16 free fermions in a floor plan of nine rectangles

· A B C D
· E F · ·
G H I · ·

The lettered columns are 1, 2, 2, 1 and 2 wide, and the rows, from the top, 2, 2 and 1 high. Spinless fermions fill the lowest 16 levels λₙ of the continuum −∇² in their union, which has hard walls. Bound each level and the total energy. How evenly do they spread?

Bounds are rounded outwards (lower ones down, upper ones up). Gaps and percentages come from the printed bounds.

With area 27, the Li–Yau bound on the sum is 2π×16²/27 ≥ 59.57. Cutting the region into rectangles, and freeing each side that isn't entirely wall, lowers every level. A rectangle's levels are π² times the sum of (half-waves/length)² along x and y:

piece | size | hard on | levels/π²
AB | 4×2 | left, top | (1/8)² + (1/4)² = 5/64; (3/8)² + (1/4)² = 13/64; (5/8)² + (1/4)² = 29/64; (1/8)² + (3/4)² = 37/64; (3/8)² + (3/4)² = 45/64; (7/8)² + (1/4)² = 53/64; too high: (5/8)² + (3/4)² = 61/64
CD | 3×2 | right, bottom, top | (1/6)² + (1/2)² = 5/18; (1/2)² + (1/2)² = 1/2; too high: (5/6)² + (1/2)² = 17/18
EFHI | 4×3 | right, bottom | (1/8)² + (1/6)² = 25/576; (3/8)² + (1/6)² = 97/576; (1/8)² + (1/2)² = 17/64; (3/8)² + (1/2)² = 25/64; (5/8)² + (1/6)² = 241/576; (5/8)² + (1/2)² = 41/64; (1/8)² + (5/6)² = 409/576; (7/8)² + (1/6)² = 457/576; too high: (3/8)² + (5/6)² = 481/576
G | 1×1 | left, bottom, top | too high: (1/2)² + 1 = 5/4

Hard partitions raise every level:

piece | size | levels/π²
ABEFHI | 4×5 | (1/4)² + (1/5)² = 41/400; (1/4)² + (2/5)² = 89/400; (1/2)² + (1/5)² = 29/100; (1/2)² + (2/5)² = 41/100; (1/4)² + (3/5)² = 169/400; (3/4)² + (1/5)² = 241/400; (1/2)² + (3/5)² = 61/100; (1/4)² + (4/5)² = 281/400; (3/4)² + (2/5)² = 289/400; (1/2)² + (4/5)² = 89/100; (3/4)² + (3/5)² = 369/400; 1 + (1/5)² = 26/25; (1/4)² + 1 = 17/16; too high: 1 + (2/5)² = 29/25
CD | 3×2 | (1/3)² + (1/2)² = 13/36; (2/3)² + (1/2)² = 25/36; (1/3)² + 1 = 10/9; too high: 1 + (1/2)² = 5/4
G | 1×1 | too high: 1 + 1 = 2

Crouzeix–Raviart levels μₙ on triangles of diameter at most h give 1/λₙ ≤ 1/μₙ + (0.1893h)² (Liu). This proves λ₁₈ ≥ 10.8, which lets the Lehmann–Goerisch method turn 17 piecewise polynomial Ritz functions into lower bounds. Level by level, there are four lower bounds and two upper ones:

n | ≥ cut | ≥ enclosing 8×5 box | ≥ Liu | ≥ Lehmann | ≤ Ritz | ≤ partitioned
1 | 0.42 | 0.54 | 0.97 | 0.9766 | 0.9767 | 1.02
2 | 0.77 | 1.01 | 2.06 | 2.0724 | 2.0725 | 2.20
3 | 1.66 | 1.73 | 2.58 | 2.6030 | 2.6031 | 2.87
4 | 2.00 | 1.78 | 3.12 | 3.1399 | 3.1400 | 3.57
5 | 2.62 | 2.19 | 3.81 | 3.8391 | 3.8392 | 4.05
6 | 2.74 | 2.86 | 4.11 | 4.1470 | 4.1471 | 4.17
7 | 3.85 | 2.96 | 4.93 | 4.9732 | 4.9733 | 5.95
8 | 4.12 | 3.70 | 5.77 | 5.8413 | 5.8414 | 6.03
9 | 4.47 | 4.04 | 6.13 | 6.1969 | 6.1970 | 6.86
10 | 4.93 | 4.16 | 6.80 | 6.8871 | 6.8873 | 6.94
11 | 5.70 | 4.25 | 6.88 | 6.9643 | 6.9645 | 7.14
12 | 6.32 | 4.94 | 8.10 | 8.2141 | 8.2144 | 8.79
13 | 6.93 | 5.43 | 8.63 | 8.7515 | 8.7521 | 9.11
14 | 7.00 | 5.94 | 9.20 | 9.3570 | 9.3580 | 10.27
15 | 7.83 | 6.02 | 9.97 | 10.1618 | 10.1643 | 10.49
16 | 8.17 | 6.47 | 10.20 | 10.3915 | 10.3957 | 10.97

Below, bracketing sums the cut and partitioned columns, and the finer Liu row and the last row sum theirs. The other rows are separate runs. Rows with a polynomial degree use Lehmann–Goerisch and Ritz, on meshes that are plain or graded towards the re-entrant corners. Liu's totals are compared with the last upper bound.

method | size | total ≥ | total ≤ | gap/upper | time
bracketing | 4 and 3 pieces | 69 | 101 | 32% | –
Liu, h = 0.71 | 346 edges | 79.16 | – | 16% | 60 ms
Liu, h = 0.18 | 5848 edges | 93.26 | – | 1.3% | 0.7 s
degree 2 | 99 functions | no bound, as Ritz value 17 is 11.18 | 99.74 | – | 6 ms
degree 3 | 241 functions | 86.8 | 95.1 | 8.7% | 30 ms
degree 3, graded | 445 functions | 88.7 | 95.0 | 6.6% | 40 ms
degree 5, graded | 1871 functions | 94.5167 | 94.5266 | 0.010% | 0.1 s

A uniform gas would have 0.593 particles per unit area. The trial determinant has these densities, uncertified and rounded one by one:

   · 0.60 0.70 0.59 0.43
   · 0.70 0.71    ·    ·
0.09 0.58 0.49    ·    ·